Order of two Bloch levels at Γ in a body-centred tetragonal lattice with space group I4̄2d

A particle in the infinite continuum has H = −∇² + V, with

V = 0.5 C₁ − 0.5 C₂
C₁ = cos x cos z + cos x sin z + cos y cos z − cos y sin z
C₂ = sin x sin y sin 2z

The coordinates are the phases bᵢ·r of the conventional cell's reciprocal basis, so ∇² = ∂x² + ∂y² + 0.25∂z², with energies in units of ħ²b₁²/2m. Reciprocal vectors G = (h, j, l) have integer entries with h + j + l even, and |G|² = h² + j² + 0.25l².

At Bloch vector k = (0, 0, 0), sector A is even under (x, y, z) → (−x, y + π, −z + π/2), and odd under (−y, −x + π, z + π/2). Sector B is odd under (−y, −x + π, z + π/2) and (−x, y + π, −z + π/2). Bound their lowest levels, E_A and E_B, and Δ = E_B − E_A.

Bounds are rounded outwards (lower ones down, upper ones up). Percentages and bounds on Δ come from the printed numbers.

Term by term V ≥ −(0.5×4 + 0.5×1) = −2.5, and subdividing the cell proves V ≥ v = −1.01.

Sector A has symmetrized waves of kinetic energy 1, 1.25, 2, …, of which eleven are needed.

function | kinetic energy t | mean square
f₁ = sin 2z | 1 | 1/2
f₂ = cos x cos z + cos x sin z − cos y cos z + cos y sin z | 1.25 | 1
f₃ = sin x sin y | 2 | 1/4
f₄ = cos x cos 3z − cos x sin 3z − cos y cos 3z − cos y sin 3z | 3.25 | 1
f₅ = cos 2x − cos 2y | 4 | 1
f₆ = cos 2x sin 2z + cos 2y sin 2z | 5 | 1/2
f₇ = cos(2x + y) cos z − cos(2x − y) sin z − cos(x + 2y) sin z − cos(x − 2y) cos z | 5.25 | 1
f₈ = cos(2x + y) sin z − cos(2x − y) cos z + cos(x + 2y) cos z + cos(x − 2y) sin z | 5.25 | 1
f₉ = sin x sin y cos 4z | 6 | 1/8
f₁₀ = cos(2x + y) cos 3z + cos(2x − y) sin 3z + cos(x + 2y) sin 3z − cos(x − 2y) cos 3z | 7.25 | 1
f₁₁ = cos(2x + y) sin 3z + cos(2x − y) cos 3z − cos(x + 2y) cos 3z + cos(x − 2y) sin 3z | 7.25 | 1

C₁f₁ = (1/2) f₂ − (1/2) f₄
C₂f₁ = (1/2) f₃ − (1/2) f₉
Vf₁ = 0.25 f₂ − 0.25 f₃ − 0.25 f₄ + 0.25 f₉
C₁f₂ = f₁ + (1/2) f₅ + (1/2) f₆
C₂f₂ = −(1/8) f₇ − (1/8) f₈ + (1/8) f₁₀ − (1/8) f₁₁
Vf₂ = 0.5 f₁ + 0.25 f₅ + 0.25 f₆ + 0.0625 f₇ + 0.0625 f₈ − 0.0625 f₁₀ + 0.0625 f₁₁

So f₁ has energy θ = 1, and squared couplings (after normalization) w₂ = 0.25²×2 = 0.125, w₃ = 0.25²/2 = 0.03125, w₄ = 0.25²×2 = 0.125 and w₉ = 0.25²/4 = 0.015625. Orthogonal to f₁ and f₂, H ≥ t + v ≥ 2 − 1.01 = 0.99. So E = 0.621 is a lower bound if the Schur complement of H − E on f₁ and f₂ is nonnegative. Each other function lowers that by at most the product of its couplings over t + v − E, which leaves 1/2 × [[a, b], [b, c]], with
a = 0.379 − 0.03125/0.369 − 0.125/1.619 − 0.015625/4.369 ≥ 0.2135
c = 1.258 − 0.125/2.369 − 0.0625/3.369 − 0.015625/3.619 − 0.015625/5.619 ≥ 1.1795
b = 0.5
As a > 0 and ac ≥ b², E_A ≥ 0.621. From above, f₁ + u f₂ has energy (1 + u + 2.5 u²)/(1 + 2 u²), and u = −0.5 gives E_A ≤ 0.750.

Sector B starts at t = 1, 1.25, 2, …, of which ten are needed.

function | t | mean square
g₁ = cos 2z | 1 | 1/2
g₂ = cos x cos z − cos x sin z + cos y cos z + cos y sin z | 1.25 | 1
g₃ = cos x cos y | 2 | 1/4
g₄ = cos x cos 3z + cos x sin 3z + cos y cos 3z − cos y sin 3z | 3.25 | 1
g₅ = cos 2x cos 2z + cos 2y cos 2z | 5 | 1/2
g₆ = cos(2x + y) cos z + cos(2x − y) sin z − cos(x + 2y) sin z + cos(x − 2y) cos z | 5.25 | 1
g₇ = cos(2x + y) sin z + cos(2x − y) cos z + cos(x + 2y) cos z − cos(x − 2y) sin z | 5.25 | 1
g₈ = sin x sin y sin 4z | 6 | 1/8
g₉ = cos(2x + y) cos 3z − cos(2x − y) sin 3z + cos(x + 2y) sin 3z + cos(x − 2y) cos 3z | 7.25 | 1
g₁₀ = cos(2x + y) sin 3z − cos(2x − y) cos 3z − cos(x + 2y) cos 3z − cos(x − 2y) sin 3z | 7.25 | 1

C₁g₁ = (1/2) g₂ + (1/2) g₄
C₂g₁ = (1/2) g₈
Vg₁ = 0.25 g₂ + 0.25 g₄ − 0.25 g₈
C₁g₂ = g₁ + 2 g₃ + (1/2) g₅
C₂g₂ = (1/8) g₆ − (1/8) g₇ − (1/8) g₉ − (1/8) g₁₀
Vg₂ = 0.5 g₁ + g₃ + 0.25 g₅ − 0.0625 g₆ + 0.0625 g₇ + 0.0625 g₉ + 0.0625 g₁₀

Here θ = 1, and w₂ = 0.25²×2 = 0.125, w₄ = 0.25²×2 = 0.125 and w₈ = 0.25²/4 = 0.015625. Keeping g₁ and g₂, with E = 0.474 below 2 − 1.01:
a = 0.526 − 0.125/1.766 − 0.015625/4.516 ≥ 0.4517
c = 1.552 − 0.5/0.516 − 0.0625/3.516 − 0.015625/3.766 − 0.015625/5.766 ≥ 0.5583
b = 0.5
As a > 0 and ac ≥ b², E_B ≥ 0.474. From above, g₁ + u g₂ has energy (1 + u + 2.5 u²)/(1 + 2 u²), and u = −0.5 gives E_B ≤ 0.750.

So far −0.276 ≤ Δ ≤ 0.129, which leaves the order open. Now let P project on a sector's n functions of least kinetic energy, listed above or not. Ritz's upper bound ignores the rest. Schur's lower bound keeps the couplings to them, but lowers V to −1.01 among them. Aronszajn's lowers W = V + 1.01 ≥ 0 to WP(PWP)⁻¹PW, and also bounds the second level, which Temple's inequality needs.

sector | n | Ritz (upper) | Schur | Aronszajn | Temple | (upper − best lower)/splitting | time
A | 1 | 1.00 | 0.08 | 0.20 | no bound | 1764% | 4 ms
A | 3 | 0.734 | 0.664 | 0.670 | 0.538 | 141% | 4 ms
A | 8 | 0.6900 | 0.6867 | 0.6867 | 0.6699 | 7.3% | 4 ms
A | 18 | 0.687277 | 0.687228 | 0.687229 | 0.686677 | 0.11% | 4 ms
A | 41 | 0.68723318 | 0.68723313 | 0.68723313 | 0.68723214 | 0.00011% | 7 ms
B | 1 | 1.00 | 0.09 | 0.20 | no bound | 1764% | 3 ms
B | 3 | 0.676 | 0.625 | 0.629 | 0.498 | 104% | 4 ms
B | 7 | 0.6443 | 0.6414 | 0.6415 | 0.6231 | 6.2% | 3 ms
B | 16 | 0.641915 | 0.641882 | 0.641883 | 0.641426 | 0.071% | 4 ms
B | 39 | 0.64188550 | 0.64188544 | 0.64188544 | 0.64188428 | 0.00013% | 5 ms

Hence −0.04534774 ≤ Δ ≤ −0.04534763, and B is lower. Among all the levels at this k (uncertified), E_A is band 3 and E_B is band 2.

First-order perturbation theory gives Δ = 0, missing the splitting. Second order gives 1 − 0.125/0.25 − 0.03125/1 − 0.125/2.25 − 0.015625/5 ≈ 0.4101 for A, which is provably too low, by about 611% of |Δ|. For B it gives 1 − 0.125/0.25 − 0.125/2.25 − 0.015625/5 ≈ 0.4413, which is provably too low, by about 442% of |Δ|.

Against E_A ≈ 0.687233, at n = 8 the Ritz value, 0.689993, is 0.002760 too high and the Schur bound, 0.686728, is 0.000505 too low. The omitted part of the state has mean kinetic energy 6.3 and mean potential −0.2 (uncertified), where the bound assumes −1.01. Giving every omitted function the least of their kinetic energies, 6, makes the Schur bound 0.686514, which multiplies its error by 1.4. Using the floor −2.5 instead makes the Schur bound 0.685099, which multiplies its error by 4.2.